Effective mass along ∇y from the ground state's density, in a rectangular lattice with plane group p2mm

In the infinite continuum, H = −∇² + (∇²√ρ)/√ρ has ground state √ρ, where

ρ = 1 + 0.5 C₁ − 0.35 C₂ + 0.25 C₃
C₁ = cos x
C₂ = cos x cos y
C₃ = cos 2y

The coordinates are the phases of the reciprocal basis vectors, in which ∇² = ∂x² + 0.75∂y². For small k along ∇y the lowest band is φ|k|². Bound φ = m/m*, which is also a mean-field condensate's superfluid fraction at this density.

Bounds are rounded outwards (lower ones down, upper ones up). Percentages come from the printed numbers.

For periodic u, the state √ρ exp(iκ(y + u)) has energy κ²J, where J = ⟨ρ|∇(y + u)|²⟩ is a mean over the cell. The best u is exact to order κ², so φ = min J/0.75. Subdivision and a term-by-term estimate prove 0.18 ≤ ρ ≤ 2.1, so φ ≥ 0.18. By Cauchy–Schwarz, any conserved current also gives a lower bound. A uniform one gives φ ≥ 1/⟨1/ρ⟩ ≥ 0.75, and straight streamlines (Leggett) the mean of each line's harmonic mean, φ ≥ 0.93. At fixed y, ρ averages to 1 + 0.25 cos 2y, so the best u(y) gives the harmonic mean of that, φ ≤ 0.969.

Any u has a residual r = ∇·ρ∇(y + u), and correcting it would lower J by exactly ⟨r (−∇·ρ∇)⁻¹ r⟩. Replacing ρ there by its extremes puts the minimum between J − R/0.18 and J − R/2.1, where R = ⟨r (−∇²)⁻¹ r⟩. These eight waves are needed, with −∇²f = tf:

wave | t | mean square
f₁ = cos x sin y | 1.75 | 1/4
f₂ = sin 2y | 3 | 1/2
f₃ = sin y | 0.75 | 1/2
f₄ = cos x sin 2y | 4 | 1/4
f₅ = cos 2x sin y | 4.75 | 1/4
f₆ = cos 2x sin 2y | 7 | 1/4
f₇ = cos x sin 3y | 7.75 | 1/4
f₈ = sin 4y | 12 | 1/2

∇y·∇C₁ = 0, ∇y·∇C₂ = −0.75 f₁ and ∇y·∇C₃ = −1.5 f₂. So u = 0 has r = 0.2625 f₁ − 0.375 f₂ and R = 0.2625²×(1/4)/1.75 + 0.375²×(1/2)/3 ≈ 0.03328, giving 0.753 ≤ φ ≤ 0.979, which gains nothing from below. Next vary u in f₁ and f₂.

−∇·(C₁∇f₁) = (3/8) f₃ + (11/8) f₅
−∇·(C₂∇f₁) = (3/8) f₂ + (7/8) f₆
−∇·(C₃∇f₁) = −(1/8) f₁ + (13/8) f₇
−∇·(C₁∇f₂) = 3 f₄
−∇·(C₂∇f₂) = (3/4) f₁ + (9/4) f₇
−∇·(C₃∇f₂) = 3 f₈

With coefficients c₁ and c₂, J = 0.75 − 0.13125 c₁ + 0.375 c₂ + 0.4296875 c₁² − 0.13125 c₁c₂ + 1.5 c₂². Near its minimum, u = 0.13 f₁ − 0.12 f₂ has J ≈ 0.7188 and
r = 0.0075625 f₁ + 0.0020625 f₂ − 0.024375 f₃ + 0.18 f₄ − 0.089375 f₅ + 0.0398125 f₆ − 0.1473125 f₇ + 0.09 f₈.
Then R ≈ 0.00394 (its largest parts being 51% from f₄, 18% from f₇ and 11% from f₅), so 0.929 ≤ φ ≤ 0.956. The best u has the symmetry of ∇y·∇ρ, and all such waves up to a cutoff give:

symmetrized waves in u | J/0.75 ≤ | φ ≥ | φ ≤ | width/(1 − φ) | time
3 with t ≤ 3 | 0.958 | 0.932 | 0.956 | 50% | 1 ms
7 with t ≤ 7 | 0.955 | 0.943 | 0.954 | 23% | 0.9 ms
16 with t ≤ 16.75 | 0.95215 | 0.95148 | 0.95209 | 1.3% | 0.8 ms
36 with t ≤ 37.75 | 0.951926 | 0.951902 | 0.951924 | 0.046% | 5 ms
80 with t ≤ 85.75 | 0.95191889 | 0.95191871 | 0.95191888 | 0.00035% | 1 ms

So 1.05050968 ≤ m*/m ≤ 1.05050987. Second order in ρ − 1 gives 1 − 0.03328/0.75, which is provably too high, by about 7.7% of 1 − φ. Along ∇x, φ lies in [0.8362, 0.8363], so that direction is heavier.

Changing the modulation gives:

ρ | second order | certified φ
1 + 0.25 C₁ − 0.175 C₂ + 0.125 C₃ | 0.9889 | [0.9889, 0.9890]
1 − 0.25 C₁ + 0.175 C₂ − 0.125 C₃ | 0.9889 | [0.9880, 0.9881]
1 − 0.35 C₂ + 0.25 C₃ | 0.9556 | [0.9570, 0.9571]
1 + 0.5 C₁ + 0.25 C₃ | 0.9688 | [0.9642, 0.9643]
1 + 0.5 C₁ − 0.35 C₂ | 0.9869 | [0.9846, 0.9847]